⁸⁵Br in the f5/2–p3/2–p1/2–g9/2 shell model with a Gaussian force

⁸⁵Br is modelled as seven protons outside an inert ⁷⁸Ni core, in the finite basis of the orbits 0f5/2, 1p3/2, 1p1/2 and 0g9/2 at ε = 0, 1.1, 2.5 and 4 MeV. They interact only through the force v exp(−r₁₂²/(0.6 b)²), for oscillator orbitals of length b, with v = −48 MeV in spin singlets and −12 MeV in triplets. Bound the ground-state energy E, the lowest of 13,379 levels.

Bounds are rounded outwards (lower ones down, upper ones up). Gaps come from the printed numbers, and each set of other percentages is rounded to sum to 100%, counting any unlisted rest.

Some diagonal elements of the interaction V, in MeV:
f5/2–f5/2, J = 0, 2, 4: −1.16, −0.34, −0.16
f5/2–p3/2, J = 1…4: −0.11, −0.15, −0.05, −0.40
f5/2–p1/2, J = 2, 3: −0.37, −0.06
p3/2–p3/2, J = 0, 2: −1.07, −0.33
p3/2–p1/2, J = 1, 2: −0.08, −0.58
p1/2–p1/2, J = 0: −0.58
Between J = 0 pairs in f5/2, p3/2, p1/2, g9/2, V ≈ [−1.16, −0.44, −0.33, −0.96; −0.44, −1.07, −0.70, −0.58; −0.33, −0.70, −0.58, −0.39; −0.96, −0.58, −0.39, −1.32].

Average over all determinants of (f5/2)⁶ (p3/2)¹. Pair counts times means of the unrounded V are 15·(−0.288) for f5/2–f5/2 and 6·(−0.209) for f5/2–p3/2. With Σε = 1.1, this centroid gives E ≤ −4.47.

H is the sum over 21 pairs of V + (ε₁ + ε₂)/6, whose lowest eigenvalues are at least −2.279 (J = 0⁺), −0.753 (J = 2⁺), −0.579 (J = 0⁺) and −0.351 (J = 4⁺). So E ≥ 21·(−2.279) ≥ −47.86. By Sasaki's bound one pair state holds at most (7 − 1)/2 = 3 pairs, so filling the multiplets gives E ≥ 3·(−2.279) + 15·(−0.753) + 3·(−0.579) ≥ −19.87.

Minimizing ⟨H⟩ over two-body density matrices that obey necessary conditions gives a lower bound. Coupled to good angular momentum, the matrix has 65 entries. D, Q and G require ⟨O†O⟩ ≥ 0 for O = aa, a†a† and a†a, and T1 and T2 require ⟨O†O + OO†⟩ ≥ 0 for a†a†a† and a†a†a, in blocks labelled by the rank and parity of O. Where a row's optimum clearly violates a block not yet imposed, one is named.
conditions | blocks, largest size | E ≥ | gap | violated eigenvalue | time
D | 13, 6 | −47.85 | 1519% | G(1⁺): −2.7 | 20 ms
DQ | 26, 6 | −47.81 | 1518% | G(1⁺): −2.5 | 30 ms
DG | 29, 9 | −5.79 | 33% | Q(0⁺): −0.30 | 60 ms
DQG | 42, 9 | −5.69 | 29% | T1(1/2⁻): −0.035 | 80 ms
+T1 | 63, 16 | −5.66 | 28% | T2(5/2⁻): −0.0095 | 0.2 s
+T2 | 88, 50 | −5.58 | 25% | – | 0.8 s
From above, Hartree–Fock (0.2 s) gives −4.47 and diagonalization in the better parity sector (6,700 states, 0.2 s) gives −4.86. So −5.58 ≤ E ≤ −4.86 MeV, with the lower bound from the +T2 row, whose own certificate isn't printed. Gaps to that upper bound are shares of 2.83 MeV, the depth of V's lowest eigenvalue.

In the trial state, the DQG certificate's squares make up its gap of 0.83 MeV (G 94%, D 6%, Q under 1%). Of its 16 G blocks, these matter most. Listed, from unrounded values, are the lowest eigenvalue at the DQ optimum, the MeV lost if the block is dropped, its squares' value in the trial state, and the main transitions in its leading square.
block | eigenvalue | loss | value | transitions
(1⁺) | −2.50 | 1.8 | 0.39 | 94% g9/2→g9/2, 4% f5/2→f5/2
(2⁻) | −1.35 | 0.12 | 0.01 | 99% g9/2→f5/2
(3⁺) | −2.50 | 0.097 | 0.17 | 93% g9/2→g9/2, 6% f5/2→f5/2
(2⁺) | −2.38 | 0.038 | 0.10 | 63% p1/2→f5/2, 20% p1/2→p3/2, 11% p3/2→f5/2
(3⁻) | −1.35 | 0.021 | 0.02 | 75% g9/2→f5/2, 23% g9/2→p3/2
(5⁻) | −1.35 | 0.0093 | 0.01 | 77% g9/2→f5/2, 18% g9/2→p3/2
(4⁻) | −1.35 | 0.0069 | 0.02 | 42% g9/2→p1/2, 29% g9/2→f5/2, 18% g9/2→p3/2

The orbits' occupations (uncertified), and the number of pairs in the fullest J = 0 state, with I the total spin:
optimum | f5/2 | p3/2 | p1/2 | g9/2 | pairs | ⟨I²⟩
DQ | 3.00 | 1.81 | 0.65 | 1.54 | 21.00 | −357.9
DQG | 5.43 | 1.35 | 0.10 | 0.12 | 1.48 | 0.0
+T1 | 5.26 | 1.48 | 0.12 | 0.14 | 1.58 | 0.0
+T2 | 5.28 | 1.48 | 0.12 | 0.12 | 1.56 | 0.1
Hartree–Fock | 6.00 | 1.00 | <0.001 | 0 | 1.00 | 3.8
diagonalization | 5.73 | 1.17 | 0.03 | 0.07 | 1.11 | 3.8
The +T2 optimum is still no state, as an odd number of nucleons has ⟨I²⟩ ≥ 3/4.

The lowest level of each of these spins, with the same H, has these two lower bounds and upper bound:
I | DQG | +T2 | E ≤
1/2 | −5.67 | −5.56 | −3.58
3/2 | −5.58 | −5.45 | −4.86
5/2 | −5.41 | −5.25 | −4.40
7/2 | −5.18 | −4.95 | −3.55
9/2 | −4.87 | −4.57 | −3.50
11/2 | −4.48 | −4.10 | −2.69
13/2 | −4.01 | −3.54 | −0.95
These figures can't order I = 1/2, 5/2 or 7/2 against I = 3/2. Above the I = 3/2 level, I = 9/2 lies at 0.29 to 1.95, I = 11/2 lies at 0.76 to 2.76 and I = 13/2 lies at 1.32 to 4.50 MeV.